Sturmian bounds for H₈⁷⁺ as a bicapped trigonal antiprism

Nuclei 1–3 (charge 1) are at height z = 1.5, 1.8 from the z axis, at azimuths 0°, 120° and 240°; nuclei 4–6 (charge 1) are at height z = −1.5, 1.8 from the z axis, at azimuths 60°, 180° and 300°; nucleus 7 (charge 1) is at (0,0,3.3); nucleus 8 (charge 1) is at (0,0,−3.3). They are held fixed. An electron in ℝ³, at distances r₁, …, r₈ from them, has H = −½Δ − 1/r₁ − … − 1/r₈ in atomic units. We enclose its ground energy E.

Bounds are rounded outwards (lower ones down, upper ones up), and the ratios Mv/v up for E's lower bound and down for its upper one. Gaps and percentages of −E come from the printed bounds.

The point group D₃d makes the sites within {1–6} and {7,8} equivalent. The table gives the distances Rᵢⱼ, the potential of the other charges Zⱼ, and ⟨H⟩ (rounded up) in each nucleus's own 1s orbital. Distances, overlaps and matrices are shown rounded, but used unrounded.
site | to 1 | to 2 | to 3 | to 4 | to 5 | to 6 | to 7 | to 8 | Σ Zⱼ/Rᵢⱼ | 1s energy
1 | 0 | 3.12 | 3.12 | 3.50 | 4.69 | 3.50 | 2.55 | 5.13 | 2.01 | −2.49
7 | 2.55 | 2.55 | 2.55 | 5.13 | 5.13 | 5.13 | 0 | 6.6 | 1.92 | −2.38
Site 1 gives E ≤ −2.49, and merging all 8 units of charge gives E ≥ −32.

In the inner product of −½Δ + k²/2, k/rᵢ = Σₙ Pᵢₙ/n, where Pᵢₙ projects on the n² Sturmians of shell n about site i (hydrogen orbitals, all with exponent k). So H ≥ −k²/2 exactly when K = Σ ZᵢPᵢₙ/n is at most k (Birman–Schwinger). Past shell N, replacing 1/n by 1/(N+1) raises K and gives a lower bound on E, while replacing it by 0 gives an upper bound. As Σₙ Pᵢₙ = 1, either leaves a finite matrix.

For N = 1, K ≤ 4 + ½Σ ZᵢPᵢ₁, and that sum's nonzero eigenvalues are those of Mᵢⱼ = S(Rᵢⱼ)Zⱼ, with the overlap S(R) = (1+kR)e^(−kR). For a positive v, the top one lies between the least and greatest (Mv)ᵢ/vᵢ (Collatz–Wielandt). At k = 4.6, S(2.55) = 0.00010 and the rest are under 0.0005. With v = 1 the greatest ratio is 1.001. So K ≤ 4 + 1.001/2 ≤ 4.6, and E ≥ −10.58.
For the upper bound, K ≥ Σ ZᵢPᵢ₁. At k = 1.37, S(2.55) = 0.137, S(3.12) = 0.074, S(3.50) = 0.048, S(4.69) = 0.012, S(5.13) = 0.0071 and S(6.6) = 0.0012. Here are M, with its columns summed over equivalent sites, and a v:
M | 1–6 | 7,8 | v | Mv/v
1 | 1.255 | 0.144 | 1 | 1.399
7 | 0.433 | 1.001 | 1 | 1.434
So K reaches 1.399 ≥ 1.37, and E ≤ −0.93845.

More shells, with k tuned, give these bounds in interval arithmetic. Only functions invariant under D₃d are needed, as the ground state is positive.
N | functions | tail 8/(N+1) | lower | upper | gap/(−E) | time
1 | 2 | 4 | −10.2 | −0.9 | 323% | 20 ms
2 | 7 | 8/3 | −5.57 | −1.42 | 144% | 10 ms
3 | 16 | 2 | −3.85 | −1.93 | 67% | 20 ms
4 | 31 | 8/5 | −3.19 | −2.36 | 29% | 10 ms
6 | 83 | 8/7 | −2.93 | −2.77 | 5.6% | 20 ms
8 | 174 | 8/9 | −2.892 | −2.855 | 1.3% | 50 ms
12 | 514 | 8/13 | −2.8824 | −2.8733 | 0.32% | 0.2 s
16 | 1137 | 8/17 | −2.8805 | −2.8766 | 0.14% | 1.9 s
19 | 1841 | 2/5 | −2.8799 | −2.8776 | 0.080% | 4.2 s
From N = 12 to 19 the gap falls like N^−3.0. The upper bound passes site 1's −2.49 by N = 6. An uncertified Ritz calculation in 380 Gaussians gives −2.8790.

A cut only misprices the weight beyond it. Here, uncertified, are the N = 19 trial state's weights ⟨Pᵢₙ⟩ in percent, the Gaussians' ⟨1/rᵢ⟩ = −∂E/∂Zᵢ, and the same derivative of the N = 2 lower bound.
site | n=1 | 2 | 3 | 4 | 5 | 6 | n>6 | ⟨1/rᵢ⟩ | at N=2
1 | 6.3 | 11.6 | 19.7 | 24.9 | 19.7 | 10.0 | 7.8 | 0.425 | 1.31
7 | 3.4 | 7.8 | 15.2 | 19.6 | 16.3 | 12.2 | 25.5 | 0.349 | 1.59
So ⟨−½Δ⟩ ≈ −2.879 + 6×0.425 + 2×0.349 ≈ 0.37. Cutting only some sites from 12 shells to 2 drops the lower bound from −2.883 to −4.741 for {1–6} (65% of −E) and −3.238 for {7,8} (12%).

Taking one nucleus away, with the others fixed, releases its repulsion less the rise in E:
removed | N | new E | repulsion lost | net energy released
1 | 9 | [−2.565, −2.540] | [2.0144, 2.0145] | [1.674, 1.702]
7 | 13 | [−2.6246, −2.6183] | [1.9152, 1.9153] | [1.6536, 1.6623]
Losing nucleus 1 provably releases most among these.